The low levels of LiHe₂H⁷⁺ as a square

Nuclei 1–4, of charges 1, 3, 2, 2, are fixed in order around a square of side 2 about the origin of the xy plane, with 1 on the x axis. An electron in ℝ³, at distances r₁, …, r₄ from them, has H = −½Δ − 1/r₁ − 3/r₂ − 2/r₃ − 2/r₄ in atomic units. Which levels lie below −2.8322, and in what order?

Bounds are rounded outwards (lower ones down, upper ones up). Gaps come from the printed bounds.

The point group is Cs, and no two sites are equivalent. Its 2 symmetry sectors are named here by a function that belongs to each, about the centroid, (s) being the invariant one. The second level of (s) is called 2(s). One s orbital on each of the 4 sites spans 4×(s), and the 12 p orbitals span 8×(s) and 4×(z).

The table gives the distances Rᵢⱼ and, from their unrounded values, the potential of the other charges Zⱼ and ⟨H⟩ (rounded up) in each nucleus's own 1s orbital.
site | to 1 | to 2 | to 3 | to 4 | Σ Zⱼ/Rᵢⱼ | 1s energy
1 | 0 | 2 | 2.83 | 2 | 3.21 | −3.56
2 | 2 | 0 | 2 | 2.83 | 2.21 | −6.70
3 | 2.83 | 2 | 0 | 2 | 2.85 | −4.84
4 | 2 | 2.83 | 2 | 0 | 2.56 | −4.55

By Birman–Schwinger, the levels below −(2.38)²/2 are as many as the eigenvalues above 2.38 of Σ ZᵢPᵢₙ/n, where Zᵢ is site i's charge and Pᵢₙ projects on its shell n of Sturmians (hydrogen orbitals with exponent 2.38) in the inner product of −½Δ + 2.8322. Past shell N, replacing 1/n by 0 can only lower that count, and by 1/(N+1) only raise it. The larger count is finite once 8/(N+1) < 2.38, from N = 3 on. Interval arithmetic gives these numbers of levels in each sector, and of states in all:
N | (s) | (z) | states | time
2 | ≥2 | ≥0 | ≥2 | 6 ms
3 | 3–12 | 0–3 | 3–15 | 20 ms
4 | 3–8 | 1–2 | 4–10 | 20 ms
6 | 6–7 | 1 | 7–8 | 60 ms
8 | 6 | 1 | 7 | 0.2 s
So exactly 7 states, not counting spin, lie below −2.8322.

Moving the exponent from 2.38 until a count changes encloses each level E.
level | N=4 (0.3 s) | N=6 (0.4 s) | N=10 (4.4 s) | functions | last gap/(−E)
1(s) | [−8.05, −5.36] | [−7.23, −6.09] | [−6.87, −6.54] | 880 | 5%
2(s) | [−5.50, −4.28] | [−5.14, −4.79] | [−5.031, −4.947] | 880 | 2%
3(s) | [−5.25, −3.58] | [−4.70, −4.23] | [−4.54, −4.42] | 880 | 3%
4(s) | [−4.06, −2.80] | [−3.82, −3.53] | [−3.726, −3.657] | 880 | 2%
5(s) | [−3.58, −2.28] | [−3.26, −2.95] | [−3.158, −3.102] | 880 | 2%
6(s) | [−3.31, −2.10] | [−3.03, −2.84] | [−2.968, −2.936] | 880 | 1%
1(z) | [−3.47, −2.96] | [−3.341, −3.264] | [−3.322, −3.311] | 660 | 0.3%
Of 6 pairs of levels in different sectors, these columns order 3, 6 and 6. N = 10 proves 1(s) < 2(s) < 3(s) < 4(s) < 1(z) < 5(s) < 6(s). For the ground level, the first table's −6.70 is a better ceiling.

The first excitation, to 2(s), costs between 1.66 and 1.93.

With all lengths times 0.5, N = 10 gives 1(s) in [−9.309, −9.245], 2(s) in [−7.217, −7.154], 3(s) in [−6.048, −6.018], 4(s) in [−4.415, −4.358], 1(z) in [−4.8128, −4.8097], 5(s) in [−3.952, −3.936] and 6(s) in [−3.572, −3.561]. So on the way 4(s) crosses 1(z).